Stability against breakup of α K⁻ K⁻ π⁻

Four point charges move in continuous three-dimensional space, with H = Σ pᵢ²/2mᵢ + Σᵢ<ⱼ qᵢqⱼ/rᵢⱼ and ħ = 1. Particles 1 to 4 are α, K⁻, K⁻, π⁻, with charges +2, −1, −1, −1 and masses 35.28, 4.672, 4.672, 1.321 in muon masses, so that energies are in muonic hartree. Only Coulomb forces act, and nothing decays. E is the bottom of the spectrum, at zero total momentum, with identical particles symmetric in space. Labels such as 12 name groups of particles. Is there a bound state, and by how much?

All bounds are rounded outwards (lower ones down, upper ones up). Percentages come from the printed numbers and, except the first trial function's, are rounded down.

By the HVZ theorem the continuum starts at the lowest breakup into two fragments. A trial energy proves binding only against lower bounds on those. A fragment with no attraction counts as 0, and a pair with attraction −g/r and ν = 1/mᵢ + 1/mⱼ has −g²/(2ν). Triples are bounded below by a verified local energy (Barta) or by their pairs. Upper bounds come from Gaussians or from their own breakups. Rounded outwards:
12 (α K⁻), 13: g = 2, ν = 1/35.28 + 1/4.672, energy [−8.25131, −8.25130]
14 (α π⁻): g = 2, ν = 1/35.28 + 1/1.321, energy [−2.54665, −2.54664]
123 (α K⁻ K⁻): [−11.95328, −11.92896], at least 44% below its pair 12
124 (α K⁻ π⁻), 134: [−8.97032, −8.95151], at least 8.4% below its pair 12

The breakups, up to symmetry, are:
fragments | their charges | energy
123 + 4 | 0, −1 | [−11.95328, −11.92896]
124 + 3 | 0, −1 | [−8.97032, −8.95151]
12 + 34 | +1, −2 | [−8.25131, −8.25130]
14 + 23 | +1, −2 | [−2.54665, −2.54664]
234 + 1 | −3, +2 | 0
The lowest is 123 + 4.

A first trial function is exp(−Σ aᵢⱼrᵢⱼ²), with a₁₂ = a₁₃ = 13, a₁₄ = 0.012 and the rest zero. Its kinetic energy is (3/2)Σaν ≈ (3/2)(2 × 13 × 0.2424 + 0.012 × 0.7853) ≈ 9.47. Each ⟨1/r⟩ is √(8/(πΩ)), where Ω is the pair's resistance in a network of conductances aᵢⱼ: Ω₁₂ = Ω₁₃ = 0.07692, Ω₁₄ = 83.33, Ω₂₃ = 0.1538, Ω₂₄ = Ω₃₄ = 83.41. The potential energy is −4 × 5.754 − 2 × 0.1748 + 4.069 + 2 × 0.1747 ≈ −18.95. The total, about −9.48, is 21% short of −11.95328.

Sums of such Gaussians, symmetrized and with every aᵢⱼ locally optimized as a random search adds terms, under a growing cap on their widths, give in ball arithmetic the upper bounds U. Margins are relative, and rounded down.
Gaussians | U | margin below −11.95328 | below −11.92896 (no proof) | seconds
1 | −10.537 | −11.9% | −11.7% | 0.1
3 | −11.754 | −1.67% | −1.47% | 0.4
8 | −11.906 | −0.396% | −0.193% | 1.4
20 | −11.92536 | −0.234% | −0.0302% | 3.0
60 | −11.92700 | −0.220% | −0.0165% | 6.3
200 | −11.92865 | −0.207% | −0.00260% | 21

The best U stays 3.1×10⁻⁴ above the fragments' upper bound, with ⟨r₂₄⟩ = 54 in the last trial state. So no binding is found, though these bounds don't exclude it. A separate splitting of H into triples gives E ≥ −12.034, so the binding energy is at most 0.106.